Ground-state bootstrap of a soft mode with two components

On the whole of ℝ², with ħ = 1, H = ½(p_x² + p_y²) + V and
  V = −(x² + y²) + (x² + y²)² + 0.5x²y² + 0.5x − 0.25xy.
Bound the ground energy E₀ on both sides.

Bounds, including derived ones, are rounded outwards (lower ones down, upper ones up). Widths, growth factors and percentages come from the printed numbers, and keep two significant digits.

Expanded, V = x⁴ + 2.5x²y² + y⁴ − x² − 0.25xy − y² + 0.5x. The partial derivatives of V are
  V_x = 4x³ + 5xy² − 2x − 0.25y + 0.5
  V_y = 5x²y + 4y³ − 0.25x − 2y
Stationarity, ⟨[H, O]⟩ = 0, gives
  O = xp_x: ⟨p_x²⟩ = 4⟨x⁴⟩ + 5⟨x²y²⟩ − 2⟨x²⟩ − 0.25⟨xy⟩ + 0.5⟨x⟩
  O = yp_y: ⟨p_y²⟩ = 5⟨x²y²⟩ + 4⟨y⁴⟩ − 0.25⟨xy⟩ − 2⟨y²⟩
  O = p_x: 4⟨x³⟩ + 5⟨xy²⟩ − 2⟨x⟩ − 0.25⟨y⟩ + 0.5 = 0
  O = p_y: 5⟨x²y⟩ + 4⟨y³⟩ − 0.25⟨x⟩ − 2⟨y⟩ = 0
So E₀ = ⟨ε⟩, with ε = 3x⁴ + 7.5x²y² + 3y⁴ − 2x² − 0.5xy − 2y² + 0.75x.

Every state has ⟨O†O⟩ ≥ 0, and the ground state also has ⟨O†[H, O]⟩ ≥ 0, as O cannot lower its energy. For O = ∂_x + W, with a polynomial W, these are ⟨P⟩ ≥ 0 and ⟨N⟩ ≥ 0, where
  P = xV_x + W² − W_x, N = ½V_xx − 2WV_x + 0.5|∇W|², and likewise in the other variables.

From below:
  O = ∂_x + 0.4 + 1.1x − 0.1y − 0.3x² − 0.3y²: P₁ = 4.09x⁴ + 5.18x²y² + 0.09y⁴ − 0.66x³ + 0.06x²y − 0.66xy² + 0.06y³ − 1.03x² − 0.47xy − 0.23y² + 1.98x − 0.08y − 0.94
  O = ∂_y − 0.1x + 1.2y − 0.1xy: P₂ = 5.01x²y² + 4y⁴ + 0.02x²y − 0.24xy² + 0.01x² − 0.49xy − 0.56y² + 0.1x − 1.2
  ε − 0.5P₁ − 0.5P₂ = 0.955x⁴ + 2.405x²y² + 0.955y⁴ + 0.33x³ − 0.04x²y + 0.45xy² − 0.03y³ − 1.49x² − 0.02xy − 1.605y² − 0.29x + 0.04y + 1.07
This equals 0.36 + vᵀGv, where the positive pivots of G's Gaussian elimination show that it is a sum of squares:
  v = (y², xy, x², y, x, 1), G = [0.955, 0, 0.91, −0.015, 0.17, −0.81; 0, 0.585, 0, 0.055, 0.004, −0.01; 0.91, 0, 0.955, −0.024, 0.165, −0.79; −0.015, 0.055, −0.024, 0.015, 0, 0.02; 0.17, 0.004, 0.165, 0, 0.09, −0.145; −0.81, −0.01, −0.79, 0.02, −0.145, 0.71], pivots ≈ 0.96, 0.59, 0.088, 0.0085, 0.059, 0.014
Hence E₀ ≥ 0.36.

From above:
  O = ∂_x + 2.7x: N₃ = −21.6x⁴ − 27x²y² + 16.8x² + 1.35xy + 2.5y² − 2.7x + 2.645
  O = ∂_y + 2.5y: N₄ = −25x²y² − 20y⁴ + 2.5x² + 1.25xy + 16y² + 2.125
  −ε − 0.17N₃ − 0.18N₄ + 0.13V_x + 0.01V_y = 0.672x⁴ + 1.59x²y² + 0.6y⁴ + 0.52x³ + 0.05x²y + 0.65xy² + 0.04y³ − 1.306x² + 0.0455xy − 1.305y² − 0.5535x − 0.0525y − 0.76715
This equals −1.54 + vᵀGv:
  v = (y², xy, x², y, x, 1), G = [0.6, 0, 0.63, 0.02, 0.25, −0.67; 0, 0.33, 0, 0.075, −0.002, 0.01; 0.63, 0, 0.672, 0.027, 0.26, −0.71; 0.02, 0.075, 0.027, 0.035, 0.01275, −0.02625; 0.25, −0.002, 0.26, 0.01275, 0.114, −0.27675; −0.67, 0.01, −0.71, −0.02625, −0.27675, 0.77285], pivots ≈ 0.60, 0.33, 0.011, 0.014, 0.0064, 0.019
Hence E₀ ≤ 1.54.

Give weight 1 to x and y and weight 2 to each momentum. Both conditions, for all O up to a total weight, and stationarity, for products of two such O, form a semidefinite program in the moments. Its least and greatest ⟨H⟩ bound E₀, and its duals are checked exactly. The width between the bounds is relative to the zero-point energy, E₀ − min V ≈ 1.54.

constraints | free moments | lower | upper | width | seconds
⟨V⟩ with position moments only | 14 | −0.6465 | none | — | 0.009
weight 2, without ⟨O†[H, O]⟩ ≥ 0 | 11 | 0.43 | none | — | 0.02
weight 2 (8 operators) | 17 | 0.43 | 1.48 | 0.68 | 0.02
weight 3 (16 operators) | 35 | 0.8865 | 0.989 | 0.067 | 0.07
weight 4 (30 operators) | 52 | 0.895625 | 0.8980 | 0.0015 | 0.4
weight 5 (50 operators) | 85 | 0.89568420 | 0.8956898 | 3.6×10⁻⁶ | 2
weight 6 (80 operators) | 115 | 0.89568441 | 0.89568447 | 3.9×10⁻⁸ | 10

Trial states give E₀ ≤ 0.916 (Hartree product) and E₀ ≤ 0.89568442 (44 oscillator states a variable). The bootstrap's upper bound passes the first at weight 4.

With constraints left out at weight 4, each bound's distance from the opposite end of the best interval, [0.89568441, 0.89568442], grows by the factor in brackets:

restriction | lower | upper
momenta appear in no product | 0.874 (×360) | 1.47 (×250)
no product of two momenta | 0.89520 (×8.2) | 0.8990 (×1.4)
no O above weight 2 mixes variables | 0.872 (×400) | 0.992 (×42)
⟨O†[H, O]⟩ ≥ 0 only to weight 3, stationarity kept | 0.8879 (×130) | 0.988 (×40)
no O of weight 4 acts on x | 0.8910 (×79) | 0.964 (×30)

The same constraints bound other means. The further columns are uncertified.

mean of | certified at weight 4 | a loose optimum at weight 2, without ⟨O†[H, O]⟩ ≥ 0 | Hartree product state
x | [−0.1956, −0.1930] | −0.097 | −0.19
y | [−0.0153, −0.0136] | 0.0013 | −0.017
x² | [0.3384, 0.3401] | 0.42 | 0.33
y² | [0.3071, 0.3088] | 0.43 | 0.30
xy | [0.0126, 0.0138] | 0.032 | 0.0031
x⁴ | [0.3001, 0.3017] | 0.37 | 0.28
p_x² | [0.8737, 0.8763] | 0.61 | 0.88

The variance of x is at least 0.3, so the dipole sum rule makes its polarizability at least 4 × 0.3² ≥ 0.360. A Gaussian with variances 0.28 and 0.29, centred at (−0.17, −0.01), gives E₀ ≤ 0.9542, above the best upper bound by 3.8% of the zero-point energy. The harmonic approximation min V + ½Σω, with min V ≈ −0.646 and ω ≈ 1.12, 2.45, gives 1.139, which is provably too high.